Bounds from closed walks for the Hubbard model on the tetragonal lattice at n = 1

Spin-½ electrons move on an infinite three-dimensional lattice. The bond vectors, in the lattice basis, are of two types:
  α (in the layers): (1,0,0), (0,1,0), with t = 1
  β (between layers): (0,0,1), with t = 0.8
Each site has six bonds.

  H = −Σ_bonds t T_ij + Σ_sites U d_i,

with T_ij = Σ_σ (c†_iσ c_jσ + h.c.), n_i = n_i↑ + n_i↓ and d_i = n_i↑ n_i↓. Here U = 4. There is n = 1 electron per site, and e is the ground-state energy per site. What do closed walks prove about e and ⟨d⟩?

Bounds are rounded outwards (lower ones down, upper ones up). Gaps come from the printed bounds.

The Langer–Mattis bound. The lattice is bipartite, so averaging over particle–hole conjugation makes every ⟨n_iσ⟩ = ½. Then b_iσ = (2n_i,−σ − 1)c_iσ has {b, b†} = 1 and ⟨{c, b†}⟩ = 0, so c and b obey Pauli's principle as two orbitals would. Since d = (c†b + b†c)/4 + n_σ/2, H is quadratic in them apart from U/4 per site, and a level ε of the hopping matrix gives the block [[ε, 0.5], [0.5, 0]] for each spin. Filling the negative levels gives
  e ≥ 1 − avg √(ε² + 1),
where avg is the mean over that matrix's spectrum. The Fermi sea in a staggered magnetic field ±Δ has ⟨d_i⟩ = ¼ − m_i², m_i being its staggered shift of ⟨n_i↑⟩. With |U|m² ≥ 2Δm − Δ²/|U|,
  e ≤ 1 + Δ²/4 − avg √(ε² + Δ²).

The band is ε = −2 cos k₁ − 2 cos k₂ − 1.6 cos k₃. Let w count the walks of j steps to each site, weighted by the product of their t. Then Σw², averaged over the start, is M_2j = avg ε^2j.
  From the origin, by j:
    1: 1 on (−1,0,0), (0,−1,0), (0,1,0), (1,0,0); 0.8 on (0,0,−1), (0,0,1). Σw² = 5.28.
    2: 5.28 on (0,0,0); 2 on (−1,−1,0), (−1,1,0), (1,−1,0), (1,1,0); 1.6 on (−1,0,−1), (−1,0,1), (0,−1,−1), (0,−1,1), (0,1,−1), (0,1,1), (1,0,−1), (1,0,1); 1 on (−2,0,0), (0,−2,0), (0,2,0), (2,0,0); 0.64 on (0,0,−2), (0,0,2). Σw² = 69.1776.
    3: 12.84 on 4 sites; 11.136 on (0,0,−1), (0,0,1); 4.8 on 8 sites; 3 on 8 sites; 2.4 on 8 sites; 1.92 on 8 sites; 1 on 4 sites; 0.512 on (0,0,−3), (0,0,3). Σw² ≈ 1243.9.
    4: 69.1776 on (0,0,0); 39.36 on 4 sites; 34.944 on 8 sites; 23.68 on 4 sites; 16.9984 on (0,0,−2), (0,0,2); 9.6 on 16 sites; 7.68 on 8 sites; 6 on 4 sites; 4 on 8 sites; 3.84 on 8 sites; 3.2 on 8 sites; 2.048 on 8 sites; 1 on 4 sites; 0.4096 on (0,0,−4), (0,0,4). Σw² ≈ 26028.
Carried on to j = 6, this gives M_2 = 5.28, M_4 = 69.1776, M_6 ≈ 1243.9, M_8 ≈ 26028, M_10 ≈ 593960 and M_12 ≈ 14334000. Numbers marked ≈ are rounded from exact fractions, which the later steps use.

In x = ε², the square root has negative even derivatives and positive odd ones. So Gauss's quadrature overestimates its mean, and Radau's, with an extra node at x = 0, underestimates it.
  One Gauss node, at M_2: e ≥ 1 − √(5.28 + 1) ≥ −1.5060.
  One Radau node, at M_4/M_2 = 3603/275 with weight M_2²/M_4 = 484/1201, and Δ = 1.5: 1 + 0.5625 − (717/1201) × 1.5 − (484/1201)√(3603/275 + 2.25) gives e ≤ −0.9120.
More nodes are zeros of the orthogonal polynomials P_(j+1) = εP_j − a_j P_(j−1), with a_j = 5.28, 2151/275, ≈8.1732, ≈7.5529, ≈8.0000, ≈7.7905. An equation with ≈ has rounded coefficients, and the nodes solve the exact one. Each sum is of weight × square root, and its bound is certified from unrounded values.
  Gauss, to M_6: x² − 21.275x + 43.154 ≈ 0 at 2.27078 and 19.00423; 0.82017 × 1.80853 + 0.17983 × 4.47261 ≈ 2.28761, so e ≥ −1.2877.
  Radau, to M_8, Δ = 1.34: x² − 28.828x + 142.11 ≈ 0 at 6.31143 and 22.51648; 0.41571 × 1.34000 + 0.48603 × 2.84728 + 0.09826 × 4.93073 ≈ 2.42541, so e ≤ −0.9765.
  Gauss, to M_10: x³ − 36.828x² + 312.31x − 345.24 ≈ 0 at 1.29673, 10.73859 and 24.79264; 0.66628 × 1.51550 + 0.27450 × 3.42616 + 0.05922 × 5.07865 ≈ 2.25099, so e ≥ −1.2510.
  Radau, to M_12, Δ = 1.28: x³ − 44.618x² + 536.9x − 1452.4 ≈ 0 at 3.80651, 14.50185 and 26.31010; 0.31689 × 1.28000 + 0.47501 × 2.33343 + 0.16965 × 4.01749 + 0.03845 × 5.28663 ≈ 2.39886, so e ≤ −0.9892.
Walks of 16 steps give −1.2411 ≤ e ≤ −0.9925, and of 24 steps give −1.2368 ≤ e ≤ −0.9937, and of 32 steps give −1.2362 ≤ e ≤ −0.9938, in <0.1 s. By Radau's rule the lower formula is at most −1.2359.

Anderson's bound instead spreads one cell of H − μN over equivalent terms of an operator h on the sites 011 101 110 111 121 211, numbered from 1, and takes its lowest level over all particle numbers. Sites are named by position, so 100 is the site at (1,0,0). The best weights, at μ = 2, round to
  h = −2(T_14 + T_24 + T_45 + T_46)/4 − 0.8 T_34 + 4 d_4 − 2 n_4.
With 0, 1, 2, … electrons the lowest levels are about 0.00, −2.62, −3.750, −3.750, −3.750, −3.750, −3.750, −3.750, −3.750, −3.750, −3.750, −2.62, 0.00. The proved minimum gives e ≥ −3.7496 + 2 = −1.7496.
Below, U varies, and the best bounds' gap is relative to |upper bound|.
U | Langer–Mattis | cluster | upper bound | gap
1 | −1.6721 | −2.3235 | −1.6149 | 3.5%
2 | −1.4975 | −2.1096 | −1.3800 | 8.5%
4 | −1.2362 | −1.7496 | −0.9938 | 24%
8 | −0.9032 | −1.2397 | −0.5975 | 51%
16 | −0.5687 | −0.6977 | −0.3206 | 77%
The cluster is better in no row. At large U the two formulas tend to −10.56/|U| and −5.28/|U|.

Thus, at U = 4, −1.2362 ≤ e ≤ −0.9938. The lower bound comes from walks of 32 steps, by a separate certificate that is not shown. Since e is concave in U with slope ⟨d⟩, the chord to U = 16 gives ⟨d⟩ ≥ (−0.5687 + 0.9938)/12 ≥ 0.035, and that to U = 0 gives ⟨d⟩ ≤ (−0.9938 + 1.8939)/4 ≤ 0.226. The bound −1.8939 at U = 0 is from the same Gauss rule. Uncertified, the lower formula's slope is 0.110.